Casimir inequalities for a spin-½ Heisenberg strip with three sites, one triangle and one pentagon per cell

Each cell n ∈ ℤ has spins aₙ, bₙ and cₙ of length ½ (ħ = 1), and

H = Σₙ [aₙ·bₙ + aₙ·aₙ₊₁ + 2 aₙ·bₙ₊₁ + bₙ·cₙ + cₙ·aₙ₊₂].

Bound the ground-state energy per cell, e, in exact rationals by adding angular momenta.

Bounds and percentage ranges are rounded outwards (lower ends down, upper ends up). The gap and percentages come from the printed bounds.

Averaged over n, let x = ⟨aₙ·bₙ⟩, y = ⟨aₙ·aₙ₊₁⟩, z = ⟨aₙ·bₙ₊₁⟩, u = ⟨bₙ·cₙ⟩ and v = ⟨cₙ·aₙ₊₂⟩, so that e = x + y + 2z + u + v. A block here is two groups of spins, with one coupling inside each and one between them. The pairs in a group of total length A add up to [A(A + 1) − Σs(s + 1)]/2, and groups of lengths A ≥ B have a scalar product in [−B(A + 1), AB]. A block's lowest level is a linear inequality on the means, and a linear program combines these.

Single bonds give x ≥ −3/4, y ≥ −3/4, z ≥ −3/4, u ≥ −3/4 and v ≥ −3/4, so e ≥ −3/4 − 3/4 − 3/2 − 3/4 − 3/4 = −9/2 = −4.5.

Blocks of three spins:
- (a₁ + a₂ + b₂)² ≥ 3/4 (spin ½ or more) puts its three pairs' sum at or above (3/4 − 3×3/4)/2, so x + y + z ≥ −3/4 (the last optimum had −9/4).
- b₂·(a₁ + c₂) ≥ −½×(1 + 1), so z + u ≥ −1 (was −3/2).
- a₃·(c₁ + b₄) ≥ −½×(1 + 1), so z + v ≥ −1 (was −3/2).
- c₁·(b₁ + a₃) ≥ −½×(1 + 1), so u + v ≥ −1 (was −3/2).
Then e = (x + y + z) + (1/2)(z + u) + (1/2)(z + v) + (1/2)(u + v) ≥ −3/4 − 1/2 − 1/2 − 1/2 = −9/4 = −2.25. An optimal point is x = 1/4, y = −1/2, z = −1/2, u = −1/2, v = −1/2. Such blocks of four, five or six gain nothing in x, y, z, u and v alone.

All two-group blocks of up to six among nine consecutive spins (ordered a₁, b₁, c₁, a₂, …), with 24 unknowns, give e ≥ −2.1403 from 18 inequalities, a separate certificate that is not printed.

From above, take products of blocks in which two groups at full length are coupled to their least total spin. The projection theorem gives the moments, and a bond between blocks has their product. Periods of 1, 2 and 3 cells were searched.
- Single spins, repeated every two cells: point a₁, b₁, c₂ up and c₁, a₂, b₂ down. Then x = 1/4, y = −1/4, z = −1/4, u = −1/4 and v = −1/4, so e ≤ −1.
- Pairs, repeated every cell: couple a₁ with b₂ to a singlet, so that ⟨a₁·b₂⟩ = −3/4; point c₁ up. Then x = 0, y = 0, z = −3/4, u = 0 and v = 0, so e ≤ −3/2 = −1.5.
- Up to five spins, repeated every two cells: couple a₁ with b₂ to a singlet, so that ⟨a₁·b₂⟩ = −3/4; couple c₂ + b₅ (spin 1) with a₄ + c₅ (spin 1) to a singlet, so that, for example, ⟨c₂·a₄⟩ = −1/2. Then x = 0, y = 0, z = (−3/4 − 1/2)/2 = −5/8, u = (−1/2 + 0)/2 = −1/4 and v = (0 − 1/2)/2 = −1/4, so e ≤ −7/4 = −1.75.

Numerically, locally translation-invariant density matrices on 11 spins certify e ≥ −1.958 (1 s for the best cluster tried), and a matrix-product state of bond dimension 32 certifies e ≤ −1.868 (2 s). The gap between the rational bounds −2.1403 (from all two-group blocks) and −7/4 is 0.390, about 21% of |e| ≈ 1.868. By the numerical bounds, the rational lower bound's own error is 46 to 70% of that gap.

The matrix-product state has x = 0.007, y = −0.062, z = −0.563, u = −0.361 and v = −0.326 (uncertified). Its excess over −9/4 is the sum of each inequality's slack times its multiplier:

inequality | slack | multiplier | product
x + y + z ≥ −3/4 | 0.132 | 1 | 0.132
z + u ≥ −1 | 0.076 | 1/2 | 0.038
z + v ≥ −1 | 0.111 | 1/2 | 0.056
u + v ≥ −1 | 0.313 | 1/2 | 0.157

These products, from the rounded means, add up to 0.383.

With coupling J on the x, y, u and v bonds, e = Jx + Jy + 2z + Ju + Jv. Keep to coupled pairs. Other blocks then matter too:
- b₁·(a₁ + c₁) ≥ −½×(1 + 1), so x + u ≥ −1.
- a₃·(c₁ + a₂ + b₃ + a₄) ≥ −½×(2 + 1), so x + 2y + v ≥ −3/2.

J | optimal x, y, z, u, v | e ≥
0 to 2/3 | −1/4, 1/4, −3/4, −1/4, −1/4 | −3/2 − (1/2)J
2/3 to 2 | −1/4, 0, −1/2, −1/2, −1/2 | −1 − (5/4)J
2 to 8 | −1/2, −1/4, 0, −1/2, −1/2 | −(7/4)J